Moment hierarchy for the spin-1/2 anisotropic XY model on the breathing pyrochlore lattice, J = (0.5, 1), η = −0.5

Spins 1/2 with Pauli matrices X, Y, Z sit on the infinite breathing pyrochlore lattice. Its 3D cell has four sites (A1 to A4), and A2(0,0,1) is A2 shifted by (0,0,1) cells. Each cell's twelve bonds form two symmetry classes:
class 1, J₁ = 0.5: A1–A2, A1–A3, A1–A4, A2–A3, A2–A4, A3–A4 (making tetrahedra)
class 2, J₂ = 1: A1–A2(0,0,1), A1–A3(0,−1,0), A1–A4(−1,0,0), A2–A3(0,−1,−1), A2–A4(−1,0,−1), A3–A4(−1,1,0) (making tetrahedra)
H = Σ J (XᵢXⱼ + η YᵢYⱼ) counts each bond once, with η = −0.5. Bound the ground-state energy per site, e.

Bounds and proved ranges are rounded outwards (lower ends down, upper ends up). Gaps and percentages come from the printed numbers.

Let x₁, x₂ be the means of ⟨XX⟩ over each class and y₁, y₂ those of ⟨YY⟩ over each class. Then e = 0.75 x₁ + 1.5 x₂ − 0.375 y₁ − 0.75 y₂. One bond splits into blocks with ZZ = −1 and 1, with levels −0.25, 0.25, −0.75, 0.75 in class 1; −0.5, 0.5, −1.5, 1.5 in class 2. Term by term, e ≥ −(3/2) × 0.75 − (3/2) × 1.5 = −3.3750.

Any state bounds e from above. These repeat a unit along the given cell vectors, perhaps with commuting or disjoint gates on top, so that interval arithmetic can evaluate them on the infinite lattice.
optimized unit | repeated by | e ≤
four unentangled spins | (1,0,0) (0,1,0) (0,0,1) | −1.125 + 10⁻⁶
four spins with 12 commuting gates exp(−iθSᶻSᶻ), one a bond, in local axes | (1,0,0) (0,1,0) (0,0,1) | −1.2949
one 16-site cluster | (1,1,1) (1,0,2) (1,−1,−1) | −1.2777
one 16-site cluster joined by three 4-site gates | (1,1,1) (1,−1,1) (1,−1,−1) | −1.3043

The matrix ⟨P†Q⟩ over any list of operators is positive semidefinite in every state. A ground state averaged over symmetries keeps its energy, so entries can be equated under translations and 24 point operations, and many vanish or coincide by spin symmetries and time reversal. Optimizing over the remaining entries, or moments, is a semidefinite program, whose dual certificate is verified in interval arithmetic. The list is centred on A1, with 1 included, and reach is the sum of an operator's sites' distances from the centre, in bonds. For example, with A1, A2, A2(0,0,1), A3 as sites 0 to 3, the matrix's real part includes
P \ Q | X₀ | X₁ | X₂ | iZ₀Y₂ | iZ₀Y₃
X₀ | 1 | x₁ | x₂ | y₂ | y₁
X₁ | x₁ | 1 | ⟨X₁X₂⟩ | 0 | 0
X₂ | x₂ | ⟨X₁X₂⟩ | 1 | −⟨Z₀Z₂⟩ | 0
iZ₀Y₂ | y₂ | 0 | −⟨Z₀Z₂⟩ | 1 | ⟨Y₂Y₃⟩
iZ₀Y₃ | y₁ | 0 | 0 | ⟨Y₂Y₃⟩ | 1

rung | operators added (how many) | moments | e ≥ | relative gap to −1.3043 | uncertified x₁, x₂, y₁, y₂ | seconds
1 | X, Y, Z to reach 1 (21); H's own bond strings to reach 1 (12) | 12 | −1.4451 | 11% | −0.16, −0.24, 0.73, 0.91 | <0.1
2 | X, Y, Z to reach 2 (75); H's own bond strings to reach 3 (60) | 212 | −1.4434 | 11% | −0.17, −0.24, 0.73, 0.90 | 0.1
3 | other Pauli strings on bonds to reach 2 (84) | 342 | −1.3579 | 4.1% | −0.13, −0.20, 0.79, 0.87 | 0.2
4 | products of spins two steps apart to reach 2 (243) | 1200 | −1.3468 | 3.3% | −0.14, −0.21, 0.78, 0.85 | 1
5 | three-spin products to reach 2 (405) | 1200 | −1.3241 | 1.5% | −0.12, −0.19, 0.80, 0.87 | 2
6 | H's own bond strings to reach 4 (96); other Pauli strings on bonds to reach 4 (336); three-spin products to reach 3 (945) | 4506 | −1.3153 | 0.84% | −0.11, −0.18, 0.82, 0.88 | 42
Three-spin products live on connected triples.

Starting from rung 5's −1.3241, each group of operators is either dropped or extended by one shell, and the extensions' gains were used to choose rung 6:
operators | e ≥ if dropped | next reach (how many) | moments | e ≥ if extended
X, Y, Z | −1.3241 | 3 (219) | 3140 | −1.3222
H's own bond strings | −1.3257 | 4 (96) | 1646 | −1.3231
other Pauli strings on bonds | −1.3252 | 3 (210) | 1971 | −1.3199
products of spins two steps apart | −1.3268 | not run | – | –
three-spin products | −1.3468 | 3 (945) | 2910 | −1.3166
Dropping three-spin products costs most, 0.0227 or 115% of that rung's gap. Of the extensions that were run, that of three-spin products gains most, 0.0075 or 38% of that rung's gap. Adding other Pauli strings on bonds gained 0.0855 at first, but only 0.0011 of that is lost by dropping them now.

Rung 6 raises the −3.3750 found by hand to −1.3153, with a separate certificate that isn't printed. So −1.3153 ≤ e ≤ −1.3043, which is 0.1793 to 0.1903 below the unentangled state's −1.125. Diagonalizing 16 sites with periods (1,1,1) (1,−1,1) (1,−1,−1) gives an uncertified −1.3145. Minimizing and maximizing a mean under rung 5 and e ≤ −1.3043 bounds it too.
symmetry-averaged mean | rung 6, uncertified | best trial state | proved range
x₁ | −0.107 | −0.089 | −0.181 to −0.048
x₂ | −0.176 | −0.162 | −0.246 to −0.127
y₁ | 0.821 | 0.851 | not run
y₂ | 0.884 | 0.901 | 0.769 to 0.941
XX on A1–A2(−1,0,0) (2 steps) | 0.023 | not run | −0.044 to 0.105
XX on A1–A1(1,0,0) (2 steps) | 0.023 | not run | −0.100 to 0.180
XX on A1–A1(1,−1,0) (3 steps) | −0.004 | not run | −0.198 to 0.234
XX on A1–A2(1,−1,0) (3 steps) | −0.012 | not run | not run
XX on A1–A1(1,1,1) (4 steps) | 0.015 | not run | not run

At other values of η, rung 5 and a state with commuting gates, its repeating unit and angles chosen afresh for each row, give these bounds, beside the rung's uncertified means:
η | e ≥ | e ≤ | relative gap | x₁ | x₂ | y₁ | y₂ | XX on A1–A2(−1,0,0)
−1.1 | −2.5753 | −2.5707 | 0.18% | −0.05 | −0.10 | 0.96 | 0.97 | 0.01
−0.9 | −2.1445 | −2.1371 | 0.35% | −0.07 | −0.12 | 0.94 | 0.95 | 0.01
−0.7 | −1.7236 | −1.7101 | 0.79% | −0.08 | −0.14 | 0.90 | 0.93 | 0.02
−0.3 | −0.9812 | −0.8165 | 20% | −0.19 | −0.27 | 0.50 | 0.72 | 0.06
−0.1 | −0.7741 | −0.7569 | 2.3% | −0.30 | −0.33 | 0.08 | 0.32 | 0.10
0.3 | −0.8348 | −0.7895 | 5.7% | −0.29 | −0.33 | −0.12 | −0.23 | 0.09